Bottom of the lowest band, from local energies, in an oblique lattice with plane group p2

A particle in the infinite continuum has H = −∇² + V, where

V = −2 C₁ + 1.5 C₂
C₁ = cos y
C₂ = cos(x + y)

The coordinates are the phases bᵢ·r of the cell's reciprocal basis, so ∇² = ∂x² + 0.5∂x∂y + 1.5∂y², with energies in units of ħ²b₁²/2m. Reciprocal vectors G = (h, j) have integer entries, and |G|² = h² + 0.5hj + 1.5j². Bound the least energy E₀, which is measured from V's mean.

Bounds are rounded outwards (lower ones down, upper ones up). Percentages come from the printed numbers.

Term by term, V ≥ v = −(2×1 + 1.5×1) = −3.5. To improve on E₀ ≥ −3.5, write H = (∇ + ∇S)†·(∇ + ∇S) + ε, with S real and periodic. Here ε = V + ∇²S − |∇S|² is the local energy of exp(−S). The first term is nonnegative and annihilates exp(−S), so min ε ≤ E₀ ≤ max ε (Barta).

Build S from C₁ and C₂. Each symmetrized wave C below has −∇²C = tC, so its coefficient in ∇Cᵢ·∇Cⱼ is that in CᵢCⱼ times (tᵢ + tⱼ − t)/2.

wave | t | size at most
C₁ | 1.5 | 1
C₂ | 3 | 1
C₃ = cos x | 1 | 1
C₄ = cos 2y | 6 | 1
C₅ = cos(x + 2y) | 8 | 1
C₆ = cos(2x + 2y) | 12 | 1

C₁² = 1/2 + (1/2) C₄, so |∇C₁|² = 3/4 − (3/4) C₄
C₁C₂ = (1/2) C₃ + (1/2) C₅, so ∇C₁·∇C₂ = (7/8) C₃ − (7/8) C₅
C₂² = 1/2 + (1/2) C₆, so |∇C₂|² = 3/2 − (3/2) C₆

For S = s₁C₁ + s₂C₂, ε has mean −0.75 s₁² − 1.5 s₂², and its terms include C₁ times −2 − 1.5 s₁ and C₂ times 1.5 − 3 s₂.

The coefficients −4/3 and 0.5 would make ∇²S cancel V. Tuned for a term-by-term estimate, S = 0.5 C₂ gives
ε = −0.375 − 2 C₁ + 0.375 C₆.
The waves add up to at most 2.375 in size, so E₀ ≥ −2.75.

Tuned for the true minimum, S = −0.54 C₁ + 0.29 C₂ gives
ε = −0.34485 − 1.19 C₁ + 0.63 C₂ + 0.27405 C₃ + 0.2187 C₄ − 0.27405 C₅ + 0.12615 C₆.
At (π, 0), ε ≈ −1.82, and subdivision proves −1.92 ≤ ε ≤ 1.9 everywhere.

Since min ε is concave in S, it can be maximized numerically, and then proved by subdivision. The listed waves join S in order of their terms' sizes in the last ε above. The shortfall is measured from the upper end of −1.36370 ≤ E₀ ≤ −1.36369, which Ritz's method and a Schur complement give in 448 fully symmetric functions (the ground state is positive, so it has that symmetry).

waves in S | rounded coefficients of C₁, C₂ | E₀ ≥ | relative shortfall | time
C₁ and C₂ | −0.54, 0.29 | −1.92 | 41% | 30 ms
+ C₃, C₅ | −0.71, 0.31 | −1.61 | 18% | 52 ms
+ C₄, C₆ | −0.85, 0.29 | −1.51 | 11% | 82 ms
+ 6 more from the previous row's ε | −0.97, 0.31 | −1.416 | 3.8% | 0.1 s
+ 12 more from the previous row's ε | −1.1, 0.34 | −1.381 | 1.3% | 0.3 s
+ 24 more from the previous row's ε | −1.1, 0.34 | −1.3664 | 0.20% | 1.2 s

Second-order perturbation theory gives −2²×(1/2)/1.5 − 1.5²×(1/2)/3 ≈ −1.708, which is provably too low, by about 25% of |E₀|.

Scale V by λ, and compare the first row's bound and relative shortfall with those of the Schur complement on the 5 functions of least t, which lowers λV among the rest to a floor proved afresh for each λ. Barta's bounds use the unrounded coefficients.

λ | E₀ at most | floor of λV | rounded coefficients in S | Barta | Schur
0.25 | −0.10543 | −0.875 | −0.24, 0.11 | −0.257 (144%) | −0.10560 (0.16%)
1 | −1.36369 | −3.5 | −0.54, 0.29 | −1.92 (41%) | −1.445 (6.0%)
4 | −9.40 | −14 | −1.1, 0.67 | −10.42 (11%) | −12.70 (35%)
16 | −46.5 | −56 | −2.2, 1.5 | −48.4 (4.1%) | −64.6 (39%)

Barta's bound is the higher only at λ = 4 and 16.